Four strictly correlated electrons in a dot of 14 squares

In the continuous plane, the density ρ is constant on unit squares, listed with their lowest corners: A (1,0) 0.4, B (2,0) 0.3, C (3,0) 0.1, D (0,1) 0.3, E (1,1) 0.5, F (2,1) 0.2, G (3,1) 0.2, H (0,2) 0.4, J (1,2) 0.4, K (2,2) 0.1, L (3,2) 0.3, M (0,3) 0.5, P (1,3) 0.2, Q (2,3) 0.1. Pairs at distance d repel with w = 1/d. V is the least mean repulsion of any plan, a joint distribution of the 4 positions with density ρ.

Bounds on V are rounded outwards (lower ones down, upper ones up). Gaps come from the printed numbers.

With ∫rρ = (6.7, 8) and ∫r²ρ ≈ 36.27, the mean d² of a pair is at most (2/3)(36.27 − 108.89/4) ≈ 6.03, which would need a fixed centre of mass. As w is falling and convex in d², V ≥ 2.443.

A plan on cell centres becomes a continuous one, with the same distances, when all particles slide together across their cells. This one gives V ≤ 3.000:
probability | cells | d² | repulsion, rounded
0.1 | ADJL | 2, 4, 8, 2, 10, 4 | 0.707 + 0.500 + 0.354 + 0.707 + 0.316 + 0.500 = 3.084
0.2 | AFJM | 2, 4, 10, 2, 8, 2 | 0.707 + 0.500 + 0.316 + 0.707 + 0.354 + 0.707 = 3.291
0.1 | AGJM | 5, 4, 10, 5, 13, 2 | 0.447 + 0.500 + 0.316 + 0.447 + 0.277 + 0.707 = 2.694
0.1 | BDKM | 5, 4, 13, 5, 4, 5 | 0.447 + 0.500 + 0.277 + 0.447 + 0.500 + 0.447 = 2.618
0.1 | BEHL | 2, 8, 5, 2, 5, 9 | 0.707 + 0.354 + 0.447 + 0.707 + 0.447 + 0.333 = 2.995
0.1 | BEHQ | 2, 8, 9, 2, 5, 5 | 0.707 + 0.354 + 0.333 + 0.707 + 0.447 + 0.447 = 2.995
0.1 | CEHP | 5, 13, 13, 2, 4, 2 | 0.447 + 0.277 + 0.277 + 0.707 + 0.500 + 0.707 = 2.915
0.1 | DELM | 1, 10, 4, 5, 5, 10 | 1.000 + 0.316 + 0.500 + 0.447 + 0.447 + 0.316 = 3.026
0.1 | EGHP | 4, 2, 4, 10, 8, 2 | 0.500 + 0.707 + 0.500 + 0.316 + 0.354 + 0.707 = 3.084

For a lower bound, take any plan and round each coordinate up or down at random, independently and without bias, to a mesh of spacing h. That adds a variance of h²/6 on average, so if w″ ≤ κ the repulsion rises by at most κh²/6 for each pair and axis, or 2κh² in all. Lowering 1/d to (3c² − d²)/(2c³) for d < c makes κ = 2/c³. Whatever the plan, each cell's weight goes equally to its corners, giving node occupations m. So for any potential u on the nodes, the rounded plan costs at least the mesh bound, Σmu + min(repulsion − Σu), minimized over all their configurations. For h = 1 and c = 2.3, with an optimal u rounded:
y = 0, x = 1, 2, 3, 4: m = 0.1, 0.175, 0.1, 0.025; u = 0.278, 0.319, 0.198, 0
y = 1, x = 0, 1, 2, 3, 4: m = 0.075, 0.3, 0.35, 0.2, 0.075; u = 0.332, 0.599, 0.635, 0.462, 0.16
y = 2, x = 0, 1, 2, 3, 4: m = 0.175, 0.4, 0.3, 0.2, 0.125; u = 0.476, 0.737, 0.777, 0.537, 0.204
y = 3, x = 0, 1, 2, 3, 4: m = 0.225, 0.375, 0.2, 0.125, 0.075; u = 0.398, 0.616, 0.635, 0.413, 0.128
y = 4, x = 0, 1, 2, 3: m = 0.125, 0.175, 0.075, 0.025; u = 0.162, 0.319, 0.305, 0.14
Rounded down, Σmu is 1.99 and the minimum is 0.4990, with particles at (1, 1), (3, 1), (0, 3) and (2, 3).

Finer meshes, with upper bounds from sliding plans across cells of side h (the best of which stands for V in gap/V), give
h | nodes | c | mesh bound | 2κh², rounded up | V ≥ | V ≤ | gap/V | time
1 | 23 | 2.3 | 2.489 | 0.329 | 2.160 | 3.000 | 30% | 0.04 s
1/2 | 73 | 1.9 | 2.670 | 0.146 | 2.524 | 2.817 | 10% | 1 s
1/3 | 151 | 1.8 | 2.711 | 0.077 | 2.634 | 2.794 | 5.7% | 17 s

Averages over the finest plan (uncertified):
one electron in | the others' centre | nearest neighbour
A, around (1.5, 0.5) | (1.7, 2.5) | 1.7
B, around (2.5, 0.5) | (1.4, 2.5) | 1.8
C, around (3.5, 0.5) | (1.2, 2.3) | 2.2
D, around (0.5, 1.5) | (2.0, 2.2) | 1.7
E, around (1.5, 1.5) | (1.8, 2.1) | 1.6
F, around (2.5, 1.5) | (1.2, 2.2) | 1.7
G, around (3.5, 1.5) | (1.1, 2.2) | 2.0
H, around (0.5, 2.5) | (2.1, 1.8) | 1.6
J, around (1.5, 2.5) | (1.7, 1.9) | 1.6
K, around (2.5, 2.5) | (1.3, 1.8) | 1.8
L, around (3.5, 2.5) | (1.2, 1.9) | 2.2
M, around (0.5, 3.5) | (2.0, 1.5) | 1.8
P, around (1.5, 3.5) | (1.8, 1.5) | 1.8
Q, around (2.5, 3.5) | (1.5, 1.5) | 2.1